A band-filling lower bound for the Hubbard model on the kagome lattice at n = 1

Spin-½ electrons move on an infinite two-dimensional lattice with sites A, B and C in each cell. Each cell's bonds, with the far end's cell offset in brackets, are A–B, A–C, B–C, B–A(1,0), C–A(0,1), B–C(1,−1). Each site has four bonds.

  H = −Σ_bonds t T_ij + Σ_sites U d_i,

with T_ij = Σ_σ (c†_iσ c_jσ + h.c.), n_i = n_i↑ + n_i↓ and d_i = n_i↑ n_i↓. Here t = 1 and U = 1. There is n = 1 electron per site, and e is the ground-state energy per site. How well does Pauli's principle for the Hubbard operators bound e?

Bounds are rounded outwards (lower ones down, upper ones up). Gaps and percentages come from the printed numbers.

All sites are equivalent, so a ground state averaged over lattice symmetries and spin rotations has ⟨n_iσ⟩ = 1/2. Split c_σ into ξ_σ = c_σ(1 − n_−σ) and η_σ = c_σ n_−σ. Their mean anticommutators are 1/2 and 1/2, with no cross term. On a site Σ_σ η†η = 2d and ξ†η = 0, so for any μ and λ, H − μN is a quadratic form in (ξ, η). Each level ε of the hopping matrix gives it the block [[ε − μ, ε − λ], [ε − λ, ε − μ + 0.5]]. Since 0 ≤ A†A ≤ {A, A†} for any sum A of these operators, the matching block of occupations lies between 0 and diag(1/2, 1/2). Its least energy f is the sum of the negative eigenvalues of that diagonal matrix times the form's block. They solve E² − τE + D = 0, with τ the product's trace and D its determinant. With both spins,
  e ≥ μ + 2 avg f(ε),
where avg is the mean over the levels.

At wave vector k the levels solve ε³ − (6 + 2 cos k₁ + 2 cos k₂ + 2 cos(k₁ − k₂))ε + 4 + 4 cos k₁ + 4 cos k₂ + 4 cos(k₁ − k₂) = 0. Let w sum the products of t over the walks of j steps from A to each site. By j:
    1: 1 on B(−1,0), C(0,−1), B, C. Σw² = 4.
    2: 4 on A; 1 on A(−1,0), B(−1,0), C(−1,0), B(−1,1), A(0,−1), B(0,−1), C(0,−1), B, C, A(0,1), C(1,−1), A(1,0). Σw² = 28.
    3: 7 on 4 sites; 4 on A; 2 on 10 sites; 1 on 12 sites. Σw² = 264.
    4: 28 on A; 15 on 4 sites; 12 on 4 sites; 11 on 4 sites; 6 on A(−1,1), A(1,−1); 4 on 8 sites; 3 on 4 sites; 2 on A(−1,−1), A(1,1); 1 on 16 sites. Σw² = 3004.
    5: 66 on 4 sites; 60 on A; 36 on 4 sites; 34 on 4 sites; 32 on A(−1,1), A(1,−1); 20 on 8 sites; 17 on 4 sites; 8 on A(−1,−1), A(1,1); 6 on 4 sites; 5 on 8 sites; 4 on 4 sites; 2 on 10 sites; 1 on 12 sites. Σw² = 37824.
    6: 264 on A; 196 on 4 sites; 152 on 4 sites; 139 on 4 sites; 112 on A(−1,1), A(1,−1); 79 on 8 sites; 63 on 4 sites; 44 on A(−1,−1), A(1,1); 32 on 4 sites; 29 on 8 sites; 24 on 4 sites; 12 on A(−2,2), A(2,−2); 11 on 8 sites; 7 on 8 sites; 5 on 4 sites; 3 on 4 sites; 2 on 8 sites; 1 on 16 sites. Σw² = 502784.
The moment M_j = avg ε^j is (−1)^j w at the start, and M_2j = Σw². These and longer walks give M_1 = 0, M_2 = 4, M_3 = −4, M_4 = 28, M_5 = −60, M_6 = 264, M_7 = −784 and M_8 = 3004.

A site's |t| add up to 4, so x = ε/4 lies in [−1, 1], and any polynomial p(x) ≤ f there gives a bound. It suffices that p ≤ 0, p ≤ τ and p² − τp + D ≥ 0, which exact root isolation confirms. The mean of x^j is M_j/4^j, shown rounded where it is long.
  μ = 0.2, λ = 0: τ = ε + 0.05, D = 0.025ε − 0.015, p = −1.992x² + 1.983x − 0.494, and 0.2 + 2(−0.494 − 1.992 × 0.25) gives e ≥ −1.7840.
  μ = 1.2, λ = 0.9: τ = ε − 0.95, D = −0.025ε + 0.0075, p = −1.078x⁴ − 2.354x³ − 1.75x² + 3.492x − 1.001, and 1.2 + 2(−1.001 − 1.75 × 0.25 − 2.354 × (−0.0625) − 1.078 × 0.10938) gives e ≥ −1.6186.
  μ = 1.1, λ = 0.8: τ = ε − 0.85, D = −0.025ε + 0.005, p = 1.154x⁶ + 2.019x⁵ − 0.538x⁴ − 3.05x³ − 2.157x² + 3.441x − 0.9, and 1.1 + 2(−0.9 − 2.157 × 0.25 − 3.05 × (−0.0625) − 0.538 × 0.10938 + 2.019 × (−15/256) + 1.154 × 33/512) gives e ≥ −1.6028.
For the last, with each entry rounded from its exact value:
ε | τ | D | roots | f | p
−4 | −4.850 | 0.105 | −4.828, −0.022 | −4.850 | −4.851
−3 | −3.850 | 0.080 | −3.829, −0.021 | −3.850 | −3.851
−2 | −2.850 | 0.055 | −2.831, −0.019 | −2.850 | −2.857
−1 | −1.850 | 0.030 | −1.834, −0.016 | −1.850 | −1.851
0 | −0.850 | 0.005 | −0.844, −0.006 | −0.850 | −0.900
1 | 0.150 | −0.020 | −0.085, 0.235 | −0.085 | −0.222
2 | 1.150 | −0.045 | −0.038, 1.188 | −0.038 | −0.053
3 | 2.150 | −0.070 | −0.032, 2.182 | −0.032 | −0.305
4 | 3.150 | −0.095 | −0.030, 3.180 | −0.030 | −0.031

Upper bounds come from trial states. Uncorrelated sites, filled at random so as to minimize just the on-site terms, have energy 0. A Hartree–Fock state with no appreciable local spins and about equal densities on all sites gives e ≤ −1.4786. Separate strips holding 8/9 of the bonds, in matrix-product states of bond dimension 50, give e ≤ −1.3076. A gap is the distance from a lower bound to −1.4786, relative to the energy 1.4786 gained over the uncorrelated sites.

Higher degrees use longer walks:
highest degree allowed | μ | λ | lower bound | gap | seconds
2 | 0.2 | 0 | −1.7840 | 21% | 0.1
4 | 1.2 | 0.9 | −1.6186 | 9.5% | 0.2
6 | 1.1 | 0.8 | −1.6028 | 8.4% | 0.2
8 | 0.72 | 0.47 | −1.5336 | 3.7% | 0.2
12 | 0.8 | 0.55 | −1.5229 | 3.0% | 0.3
16 | 0.73 | 0.48 | −1.5176 | 2.6% | 0.4
24 | 0.73 | 0.49 | −1.5153 | 2.5% | 0.7

Bounding the two parts of H separately gives −1.7350 for the free band (at degree 24) and 0 for the on-site term, a gap of 17%. The table's last row closes 86% of that. With λ = μ, so that no multiple of ξ†η = 0 is added to H − μ Σ c†c, degree 24 gives −1.6222 in place of −1.5153.

Anderson's bound instead spreads one cell of H − μN over equivalent terms of an operator h on the sites A01 B01 C01 A02 C10 A11, numbered from 1, and takes its lowest level over all particle numbers. Sites are named by position, so B10 is site B of cell (1,0). The best weights, at μ = 1.01, round to
  h = −1.47 T_12 − 0.44 T_13 − 1.49 T_23 − 2.41(T_25 + T_26)/2 − 0.05 T_34 − 0.14 T_56 + 0.26 d_1 + 2.17 d_2 + 0.33 d_3 + 0.01 d_4 + 0.23(d_5 + d_6)/2 − 0.49 n_1 − 1.63 n_2 − 0.55 n_3 + 0.01 n_4 − 0.37(n_5 + n_6)/2.
With 0, 1, 2, … electrons the lowest levels are about 0.00, −3.92, −7.24, −7.79, −8.308, −8.322, −8.324, −8.325, −8.27, −8.19, −8.01, −5.84, −3.06. The proved minimum gives e ≥ [−8.3247 + 1.01 × 3]/3 = −1.7649. A separate certificate, not shown, has less rounded coefficients, and its own minimum over all particle numbers gives −1.7644.
Below, U varies, and new upper bounds are from mean-field states.
U | separate parts | degree 24 | cluster | upper bound
0.25 | −1.7350 | −1.6750 | −1.9385 | −1.6661
0.5 | −1.7350 | −1.6179 | −1.8790 | −1.6036
1 | −1.7350 | −1.5153 | −1.7644 | −1.4786
2 | −1.7350 | −1.3433 | −1.5495 | −1.2286
4 | −1.7350 | −1.0857 | −1.1750 | −0.7286
The cluster never beats the degree-24 bound here.

Result: −1.5153 ≤ e ≤ −1.4786, a gap of 2.5%. The lower bound comes from band filling at degree 24, by a separate certificate that is not shown.